Ising model on the Kekulé-distorted honeycomb lattice, with J₁, J₂, J₃, J₅ and h

The infinite Kekulé-distorted honeycomb lattice has sites (0,−2), (2,−2), (−2,0), (2,0), (−2,2), (0,2), repeated with periods (7,0) and (0,7), with metric R² = x² + xy + y². Each site has a spin σ = ±1, and H = Σ J σᵢσⱼ − Σ h σᵢ, counting each pair once, with couplings labelled by symmetry class.

class | R² | example | pairs per site
1 | 4 | (2,0) to (0,2) | 1
2 | 9 | (2,0) to (5,0) | 1/2
3 | 12 | (−2,0) to (0,2) | 1
5 | 19 | (5,0) to (0,2) | 2

Bound the ground-state energy per site, E₀, for (J₁, J₂, J₃, J₅, h) = (4, 2, 1, 1, 4), (4, 2, 1, 1, 10), (3, 1, −2, 1, 2) and (5, −2, −1, 1, 13).

With spatial averages M = ⟨σ⟩ and C = ⟨σᵢσⱼ⟩, the energy per site is E = J₁C₁ + (1/2)J₂C₂ + J₃C₃ + 2J₅C₅ − hM. An inequality that holds in every state of a small cluster can be averaged over all the cluster's symmetry images. That makes it a linear constraint on these moments in any configuration, periodic or not. Below, a, b, c, … are the values on a cluster's sites, in order, and brackets give the classes of their pairs. Each step adds a constraint that the last optimum violates, and minimizes E again. The steps were picked from a wider search, with the final certificate known.

For (4, 2, 1, 1, 4), E = −4M + 4C₁ + C₂ + C₃ + 2C₅. Term by term, E ≥ −12 at the moments (M, C₁, C₂, C₃, C₅) = (1, −1, −1, −1, −1).
On the pair a (2,0), b (0,2) [in class 1], L₁ = ⟨(1−a)(1−b)⟩ = 1 − 2M + C₁ ≥ 0. It was −2 at the last optimum; now linear programming gives E ≥ −8 at (0, −1, −1, −1, −1).
On the triangle a (2,0), b (5,0), c (0,2) [ac in class 1; ab in 2; bc in 5], ⟨(a+b+c)²⟩ = 3 + 2C₁ + 2C₂ + 2C₅ ≥ 1, as the sum is odd, so L₂ = 1 + C₁ + C₂ + C₅ ≥ 0. It was −2; now E ≥ −6 at (0, −1, 1, −1, −1).
On (2,0), (−2,2), (0,2) [ac, bc in 1; ab in 3], (a+b+c)² ≥ 1 gives L₃ = 1 + 2C₁ + C₃ ≥ 0. It was −2; now E ≥ −5 at (1/2, 0, 0, −1, −1).
On (5,0), (0,2), (2,5) [all pairs in class 5], (a+b+c)² ≥ 1 gives L₄ = 1 + 3C₅ ≥ 0. It was −2; now E ≥ −13/3 at (1/2, 0, −2/3, −1, −1/3).
On (2,−2), (−2,0), (0,2) [all pairs in class 3], (a+b+c)² ≥ 1 gives L₅ = 1 + 3C₃ ≥ 0. It was −2; now E ≥ −4 at (1/3, −1/3, −1/3, −1/3, −1/3).
On a (2,−2), b (2,0), c (5,0), d (0,2) [ab, bd in 1; bc in 2; ad in 3; ac, cd in 5], ⟨(a+b+c+d−1)²⟩ = 5 − 8M + 4C₁ + 2C₂ + 2C₃ + 4C₅ ≥ 1, so L₆ = 2 − 4M + 2C₁ + C₂ + C₃ + 2C₅ ≥ 0. It was −4/3; now E ≥ −32/9 at (1/9, −7/9, 1/9, 5/9, −1/3).
The certificate is E + 32/9 = (4/3)L₁ + (2/3)L₂ + (2/3)L₃ + (2/9)L₄ + (1/3)L₆, in which no term is negative. From above, a search of periodic cells suggests σ = −1 only where 2x + y ≡ 2, 3, 11, 12, 17, 18 mod 21 (18-site cell). Per cell 16 of 18, 4 of 9, 4 of 18 and 24 of 36 pairs are antiparallel, which matches the optimum, so E₀ = −32/9.
Relative to the ordering energy (a uniformly random configuration’s energy minus this one’s), 32/9, the gap went 238%, 125%, 69%, 41%, 22%, 13%, 0, and dropping one constraint reopens it to 13% (L₁), 13% (L₂), 13% (L₃), 13% (L₄) or 13% (L₆). For general couplings the multipliers are (4J₁ − 2J₂ − 8J₃ + h)/6 on L₁, (2J₁ + 2J₂ − 4J₃ − h)/6 on L₂, (2J₁ − J₂ + 2J₃ − h)/6 on L₃, (2J₁ − 4J₂ − 4J₃ + 12J₅ − h)/18 on L₄ and (J₂ + 4J₃ + h − 2J₁)/6 on L₆. Varying h alone, the proof holds for 2 ≤ h ≤ 8. Below 2 the structure is beaten by σ = −1 only where 2x + y ≡ 2, 5, 10, 11 mod 14 (12-site cell), with moments (0, −1, 1/3, 1, −1/3). Above 8 it is beaten by σ = −1 only at (−5,−2), (0,−2), (0,2), (5,2), (−5,7), (5,7), with periods (14,0), (0,14) (24-site cell), with moments (1/2, 0, 0, 0, 0).

For (4, 2, 1, 1, 10), E = −10M + 4C₁ + C₂ + C₃ + 2C₅. With L₁ to L₆, E ≥ −6 at (1, 1, −1, −1/3, 2/3).
On (5,0), (0,2) [in class 5], L₇ = ⟨(1−a)(1−b)⟩ = 1 − 2M + C₅ ≥ 0. It was −1/3; now E ≥ −17/3 at (5/6, 2/3, −1, −1/3, 2/3).
On (−2,0), (0,2) [in class 3], L₈ = ⟨(1−a)(1−b)⟩ = 1 − 2M + C₃ ≥ 0. It was −1; now E ≥ −16/3 at (2/3, 1/3, −1, 1/3, 1/3).
On (2,0), (5,0) [in class 2], L₉ = ⟨(1−a)(1−b)⟩ = 1 − 2M + C₂ ≥ 0. It was −4/3; now E ≥ −5 at (1/2, 0, 0, 0, 0).
The certificate is E + 5 = (5/2)L₁ + (3/4)L₆ + (1/2)L₇ + (1/4)L₈ + (1/4)L₉. Take σ = −1 only at (−5,−2), (0,−2), (0,2), (5,2), (−5,7), (5,7), with periods (14,0), (0,14) (24-site cell). Per cell 12 of 24, 6 of 12, 12 of 24 and 24 of 48 pairs are antiparallel, which matches the optimum, so E₀ = −5.
Relative to the ordering energy, 5, the gap went 20%, 13%, 6.7%, 0, and dropping one constraint reopens it to 100% (L₁), 20% (L₆), 6.7% (L₇), 2.2% (L₈) or 6.7% (L₉). As C₅ = −(1/2)L₁ + (1/4)L₆ + (1/2)L₇ − (1/4)L₈ − (1/4)L₉, any configuration within ε of E₀ has −ε ≤ C₅ ≤ ε.

For (3, 1, −2, 1, 2), E = −2M + 3C₁ + (1/2)C₂ − 2C₃ + 2C₅. With L₁ to L₉, E ≥ −11/2 at (0, −1, 1/3, 1, −1/3).
The certificate is E + 11/2 = L₁ + (1/2)L₂ + (1/2)L₄ + (3/2)(1 + C₁) + 2(1 − C₃). Take σ = −1 only where 2x + y ≡ 2, 5, 10, 11 mod 14 (12-site cell). Per cell 12 of 12, 2 of 6, 0 of 12 and 16 of 24 pairs are antiparallel, which matches the optimum, so E₀ = −11/2.
Relative to the ordering energy, 11/2, dropping one constraint reopens the gap to 6.1% (L₁), 6.1% (L₂) or 18% (L₄). The simpler choice of σ = −1 only where x − y ≡ 2, 3 mod 7 (6-site cell) has moments (0, −1, −1, 1, 1), so the certificate's nonzero term is L₄ = 4, and it lies (1/2)·4 = 2 above the lower bound.

For (5, −2, −1, 1, 13), E = −13M + 5C₁ − C₂ − C₃ + 2C₅. With L₁ to L₉, E ≥ −26/3 at (1/3, −1/3, 1, 1, −1/3).
The certificate is E + 26/3 = 5L₁ + (1/6)L₄ + (3/2)L₇ + (1 − C₂) + (1 − C₃). Take σ = −1 only where x − y ≡ 0 mod 3 (18-site cell). Per cell 12 of 18, 0 of 9, 0 of 18 and 24 of 36 pairs are antiparallel, which matches the optimum, so E₀ = −26/3.
Relative to the ordering energy, 26/3, dropping one constraint reopens the gap to 108% (L₁), 3.8% (L₄) or 23% (L₇). For general couplings the multipliers are J₁ on L₁, (2J₁ + 4J₅ − h)/6 on L₄, (h − 2J₁)/2 on L₇, −J₂/2 on (1 − C₂) and −J₃ on (1 − C₃). Varying J₅ alone, the proof holds for J₅ ≥ 3/4. Below 3/4 the structure is beaten by σ = +1 everywhere, with moments (1, 1, 1, 1, 1).

The searches whose results were kept took 0.4 s.